A ground-state bootstrap for a spin-½ chain with XIZ and ZX terms

Each site n ∈ ℤ has a spin ½, with Pauli matrices Xₙ, Yₙ, Zₙ, and

H = Σₙ [XₙZₙ₊₂ − 1.5 ZₙXₙ₊₁].

Without a trial state, bound ⟨XₙZₙ₊₂⟩ and the energy per site, e, in every translation-invariant ground state.

Bounds are rounded outwards (lower ones down, upper ones up). Widths and percentages come from the printed bounds.

A ground state is stationary and no local operator A can lower its energy, so ⟨[H, A]⟩ = 0 and ⟨A†[H, A]⟩ ≥ 0. Here

[H, Xₙ] = 2i(−1.5YₙXₙ₊₁ + Xₙ₋₂Yₙ),
[H, Yₙ] = 2i(−1.5Zₙ₋₁Zₙ + 1.5XₙXₙ₊₁ − Xₙ₋₂Xₙ + ZₙZₙ₊₂),
[H, Zₙ] = 2i(1.5Zₙ₋₁Yₙ − YₙZₙ₊₂).

A semidefinite program over locally translation-invariant density matrices on four spins gives only ⟨XₙZₙ₊₂⟩ ≤ 1. Each line adds one equation, or the real part of one inequality, rescaled and with its strings translated to the origin. It was picked for its gain and brevity, from up to 12 violated ones tried at that step. Its value at the previous optimum and the program's new bound follow. Any last steps that gained almost nothing are left out.
- A = X₁Z₂: ⟨X₁Z₃⟩ ≤ 0 (was 1.00), and now ⟨XₙZₙ₊₂⟩ ≤ 0.001.

Starting afresh from e ≤ 1.458:
- A = 2X₁ + iY₁X₂: ⟨21Z₁X₂ − 14X₁Z₃ + 8X₁X₄⟩ ≥ 12 (was −24.16), and now e ≤ −0.364.
- A = X₁Z₂: ⟨X₁Z₃⟩ ≤ 0 (was 0.35), and now e ≤ −0.461.
No short condition was found that clearly improves ⟨XₙZₙ₊₂⟩ ≥ −1.

The state may be averaged over complex conjugation and over the Pauli strings that commute with H, which settles many equations. With the remaining ones that fit the window (for single strings A within it), and the inequalities of all A on k adjacent spins, the bounds are as follows. Widths are those of e, relative to the estimate |e| ≈ 1.35795 from the trial state below.

spins | k | equations | ⟨XₙZₙ₊₂⟩ | e | width / |e| | time
3 | 1 | 0 | −1 to 0.728 | −1.458 to 0.001 | 107% | 0.04 s
4 | 2 | 1 | −1 to 0.001 | −1.458 to −0.565 | 66% | 0.07 s
5 | 3 | 5 | −0.608 to −0.030 | −1.444 to −0.806 | 47% | 0.1 s
6 | 4 | 13 | −0.578 to −0.198 | −1.444 to −1.036 | 30% | 2 s
7 | 4 | 56 | −0.550 to −0.216 | −1.3846 to −1.053 | 24% | 19 s

A matrix-product state of bond dimension 32 has ⟨XₙZₙ₊₂⟩ = −0.5241 and proves e ≤ −1.35795. On seven spins:

conditions | ⟨XₙZₙ₊₂⟩
equations only | −0.580 to 0.580
equations, k = 1 | −0.580 to 0.516
equations, k = 2 | −0.575 to 0.001
equations, k = 3 | −0.559 to −0.041
equations, k = 4 | −0.550 to −0.216
e ≤ −1.35795 only | −0.591 to −0.466
equations, k = 4, e ≤ −1.35795 | −0.550 to −0.504

The interval from commutators, of width 0.334, is 2.7 times wider than the one from the trial energy, of width 0.125. On seven spins positivity alone gives e ≥ −1.3858, and commutators raise that to −1.3846, closing about 4% of its gap to −1.35795. Without a trial state, the best bounds are −0.550 ≤ ⟨XₙZₙ₊₂⟩ ≤ −0.216 and −1.3846 ≤ e ≤ −1.053. They come from the first table's row for seven spins. The programs' certificates are not printed.